Orientation of fluoroacetylene in 200 kV/cm and 500 GW/cm²

Treat fluoroacetylene (SMILES C#CF) as a rigid linear rotor with B = 9.75 GHz. A static field of 200 kV/cm acts on its dipole of 0.64 D, and a nonresonant laser of 500 GW/cm², polarized along that field, acts on its polarizability anisotropy of 2.1 Å³ (B3LYP/def2-TZVPPD). The coupling is 0.5034 GHz per D·kV/cm and 0.3163 GHz per Å³·GW/cm². In units of B, rounded, with constants dropped and nuclear spin ignored,

H = J² − 6.61 cos θ − 34.1 cos²θ,

where θ is the angle between axis and field. The angular momentum J has projection M = 0 on the field. Bound the lowest energy E in this sector, and its ⟨cos θ⟩. All claims are about this model, not about experiment.

Bounds, including derived ones and the tabulated min U and max U, are rounded outwards (lower ones down, upper ones up). Slacks come from the printed numbers.

Put c = cos θ and write the state's θ dependence as f(c). Then H takes f to −(1 − c²)f″ + 2cf′ + (−6.61c − 34.1c²)f. Dropping the derivatives gives E ≥ −40.71, from c = 1. The field-free state f = 1 has ⟨c⟩ = 0 and ⟨c²⟩ = 1/3, so E ≤ −11.36.

For f = exp(∫W dc) the local energy is

U = −6.61c − 34.1c² + 2cW − (1 − c²)(W′ + W²),

and Barta's inequalities put E between its least and greatest values on [−1, 1]. The least is concave in W, so finding a good polynomial W is a convex problem.

W = 3.3 gives U = −10.89 − 0.01c − 23.21c², with minima −34.09 at c = −1 and −34.11 at c = 1.

W = 3.39 + 2.23c gives U = −13.7221 − 14.9494c − 20.8908c² + 15.1194c³ + 4.9729c⁴, with minima −29.810 at c = −1 and −29.823 at c = 0.91.

W = 4.4354 + 2.298c − 1.1304c² gives U ≈ −21.97077 − 15.8635c − 2.78648c² + 21.05882c³ − 6.02455c⁴ − 5.19532c⁵ + 1.2778c⁶, with minima −29.5040 at c = −1, −29.5039 at c = 0.84 and −29.5040 at c = 1.

In the table, Ritz's upper bound uses a polynomial f of one degree more than W. Degree 25 gives E ≤ −29.47428155, which is 18.1 below the field-free state's energy. Slack is the distance from min U up to that bound, relative to 18.1. The moments are those of the dual optimum, an uncertified distribution on the lowest points of U.

degree of W | min U | slack | max U | Ritz | ⟨c⟩ | ⟨c²⟩ | time
0 | −34.2 | 26% | −10 | −20.1 | 0.000 | 1.000 | 30 ms
1 | −29.83 | 2.0% | −11 | −25.4 | 0.839 | 0.845 | 50 ms
2 | −29.504 | 0.16% | −17 | −28.0 | 0.904 | 0.838 | 70 ms
3 | −29.4770 | 0.015% | −21.5 | −29.08 | 0.910 | 0.837 | 100 ms
5 | −29.474333 | 0.00028% | −26.0 | −29.459 | 0.911 | 0.837 | 200 ms
7 | −29.4742835 | 1.1×10⁻⁵% | −28.2 | −29.47408 | 0.911 | 0.837 | 400 ms

The state of degree 25 has ⟨c⟩ = 0.911 and ⟨c²⟩ = 0.837. Altogether −29.4742835 ≤ E ≤ −29.47428155, or about −287.4 GHz for fluoroacetylene. Barta's lower bound is closer than Ritz's upper one in every row. The constant W = 6.61/2 would make U flat, and the bound exact, if the cos²θ coupling were W² ≈ 10.9 in place of 34.1.

E is concave in the coupling x = 6.61 of cos θ, with slope −⟨cos θ⟩. Lower bounds on either side (each from its own W), with the Ritz bound at x (rounded up), therefore enclose the slope. W of degree 0 gives E ≥ −46 at x = −23.39 and E ≥ −58 at 36.61, so (−46 + 29)/30 ≤ ⟨cos θ⟩ ≤ (−29 + 58)/30, or −0.6 ≤ ⟨cos θ⟩ ≤ 1.0 (one side is trivial). W of degree 1 gives E ≥ −27.33 at x = 3.61 and E ≥ −32.36 at 9.61, so (−27.33 + 29.47)/3 ≤ ⟨cos θ⟩ ≤ (−29.47 + 32.36)/3, or 0.71 ≤ ⟨cos θ⟩ ≤ 0.97. W of degree 7 gives E ≥ −29.383226 at x = 6.51 and E ≥ −29.56535 at 6.71, so (−29.383226 + 29.474281)/0.1 ≤ ⟨cos θ⟩ ≤ (−29.474281 + 29.56535)/0.1, or 0.91055 ≤ ⟨cos θ⟩ ≤ 0.91069. The mean dipole of fluoroacetylene along the field is between 0.582752 and 0.582842 D.

Gaps and ratios use the printed bounds unless stated. Intermediate decimals and uncertified values are each rounded from full precision. The final lower bound is the table's at degree 7.